Completing the square for a quartic potential on the line

(a) A particle on the line has H = −d²/dx² + V with V = x⁴/2 − |x|³ + x² (ħ²/2m = 1). E₀ is its lowest energy among odd states. Bound E₀ from below by factorizing H, and from above by a trial state.
(b) As in (a), with V = x⁴/2 − |x|³ + 2x².
(c) As in (a), with V = x⁴/2 − |x|³ + 4x².

Bounds are rounded outwards (lower ones down, upper ones up). Gaps, and the percentages by which bounds miss, come from the rounded numbers as printed.

(a) Writing ψ = xf(|x|) makes f a radial function in 3 dimensions, with ∇²f = f″ + 2f′/x and weight x². Below, x stands for |x|.

For real W(x), integrating ‖f′ + Wf‖² by parts gives H = A†A + U, with A = d/dx + W and U = V + div W − W², where div W = W′ + 2W/x (it is enough to treat f that vanish near x = 0). As A†A ≥ 0, E₀ ≥ inf U, and a number lies under U if the difference can be written with no negative term.

With W = ax, U = x⁴/2 − x³ + (1 − a²)x² + 3a, and inf U is largest near a = 0.869. For W = 4x/5,
  div W = 12/5 and W² = 16x²/25
  U = x⁴/2 − x³ + 9x²/25 + 12/5
  U − 11/5 = x⁴/2 − x³ + 9x²/25 + 1/5 = (x − 6/5)²(x²/2 + x/5 + 3/25) + 17/625 ≥ 0
so E₀ ≥ 11/5 = 2.2.

With W = bx² + a, U = (1/2 − b²)x⁴ − x³ + (1 − 2ab)x² + 4bx − a² + 2a/x, and inf U is largest near a = 0.467 and b = 0.492. For W = x²/2 + 7/16,
  div W = 2x + 7/(8x) and W² = x⁴/4 + 7x²/16 + 49/256
  U = x⁴/4 − x³ + 9x²/16 + 2x − 49/256 + 7/(8x)
  x(U − 39/16) = x⁵/4 − x⁴ + 9x³/16 + 2x² − 673x/256 + 7/8 = (x − 3/4)²[(x − 2)²(x/4 + 1175/3456) + (121/3456)(x − 26/11)²] + 17x³/1728 + x²/128 ≥ 0
so E₀ ≥ 39/16 > 2.437.

With W = kx² + bx + a, U = (1/2 − k²)x⁴ − (2bk + 1)x³ + (−2ak − b² + 1)x² + (4k − 2ab)x + 3b − a² + 2a/x, and inf U is largest near a = 0.209, b = 0.353 and k = 0.351. For W = 11x²/30 + x/3 + 13/60,
  div W = 22x/15 + 1 + 13/(30x) and W² = 121x⁴/900 + 11x³/45 + 27x²/100 + 13x/90 + 169/3600
  U = 329x⁴/900 − 56x³/45 + 73x²/100 + 119x/90 + 3431/3600 + 13/(30x)
  x(U − 5/2) = 329x⁵/900 − 56x⁴/45 + 73x³/100 + 119x²/90 − 5569x/3600 + 13/30 = (x − 5/3)²[(x − 2/3)²(329x/900 + 43/4950) + (3362/7425)(x − 71/123)²] + 511x/291600 + 77/21870 ≥ 0
so E₀ ≥ 5/2 = 2.5.

Upper bound. The mean energy of any trial state is at least E₀. The state f = e^(−a²x²/2) has ⟨xⁿ⁺²⟩/⟨xⁿ⟩ = (n + 3)/(2a²) and ⟨x⟩ = 2/(√π·a), and kinetic energy 3a²/2. So ⟨H⟩ = 3a²/2 + 15/(8a⁴) − 4/(√π·a³) + 3/(2a²), which has a minimum near a = 1.04, and a = 1 gives E₀ ≤ 3/2 + 15/8 − 4/√π + 3/2 = 39/8 − 4/√π < 2.619.

So 2.500 ≤ E₀ ≤ 2.619, a gap of 4.6% of the height above the bottom of the well. Numerically (uncertified) E₀ ≈ 2.5731. On the same scale the lower bounds 2.200, 2.437 and 2.500 miss it by 15%, 5.3% and 2.8%, and the upper by 1.8%. In the numerical state, and for the last W, ⟨A†A⟩ makes up 2% of E₀ − 5/2 and ⟨U − 5/2⟩ the other 98%.

(b) With W = ax, U = x⁴/2 − x³ + (2 − a²)x² + 3a, and inf U is largest near a = 1.25. For W = 5x/4,
  div W = 15/4 and W² = 25x²/16
  U = x⁴/2 − x³ + 7x²/16 + 15/4
  U − 92/25 = x⁴/2 − x³ + 7x²/16 + 7/100 = (x − 11/10)²(x²/2 + x/10 + 59/1700) + (121/6800)(x − 69/55)² ≥ 0
so E₀ ≥ 92/25 = 3.68.

Upper bound. The state f = e^(−a²x²/2) has ⟨xⁿ⁺²⟩/⟨xⁿ⟩ = (n + 3)/(2a²) and ⟨x⟩ = 2/(√π·a), and kinetic energy 3a²/2. So ⟨H⟩ = 3a²/2 + 15/(8a⁴) − 4/(√π·a³) + 3/a², which has a minimum near a = 1.17, and a = 7/6 gives E₀ ≤ 49/24 + 2430/2401 − 864/(343√π) + 108/49 < 3.837.

So 3.680 ≤ E₀ ≤ 3.837, a gap of 4.1% of the height above the bottom of the well. Numerically (uncertified) E₀ ≈ 3.8278. On the same scale the lower bound misses it by 3.9%, and the upper by 0.24%. In the numerical state, ⟨A†A⟩ makes up 14% of E₀ − 92/25 and ⟨U − 92/25⟩ the other 86%.

(c) With W = ax, U = x⁴/2 − x³ + (4 − a²)x² + 3a, and inf U is largest near a = 1.87. For W = 15x/8,
  div W = 45/8 and W² = 225x²/64
  U = x⁴/2 − x³ + 31x²/64 + 45/8
  U − 1121/200 = x⁴/2 − x³ + 31x²/64 + 1/50 = (1/2)(x² − x − 1/20)² + (1/30)(x − 3/4)² + x²/960 ≥ 0
so E₀ ≥ 1121/200 = 5.605.

Upper bound. The state f = e^(−a²x²/2) has ⟨xⁿ⁺²⟩/⟨xⁿ⟩ = (n + 3)/(2a²) and ⟨x⟩ = 2/(√π·a), and kinetic energy 3a²/2. So ⟨H⟩ = 3a²/2 + 15/(8a⁴) − 4/(√π·a³) + 6/a², which has a minimum near a = 1.38, and a = 11/8 gives E₀ ≤ 363/128 + 7680/14641 − 2048/(1331√π) + 384/121 < 5.666.

So 5.605 ≤ E₀ ≤ 5.666, a gap of 1.1% of the height above the bottom of the well. Numerically (uncertified) E₀ ≈ 5.6641. On the same scale the lower bound misses it by 1.0%, and the upper by 0.034%. In the numerical state, ⟨A†A⟩ makes up 4% of E₀ − 1121/200 and ⟨U − 1121/200⟩ the other 96%.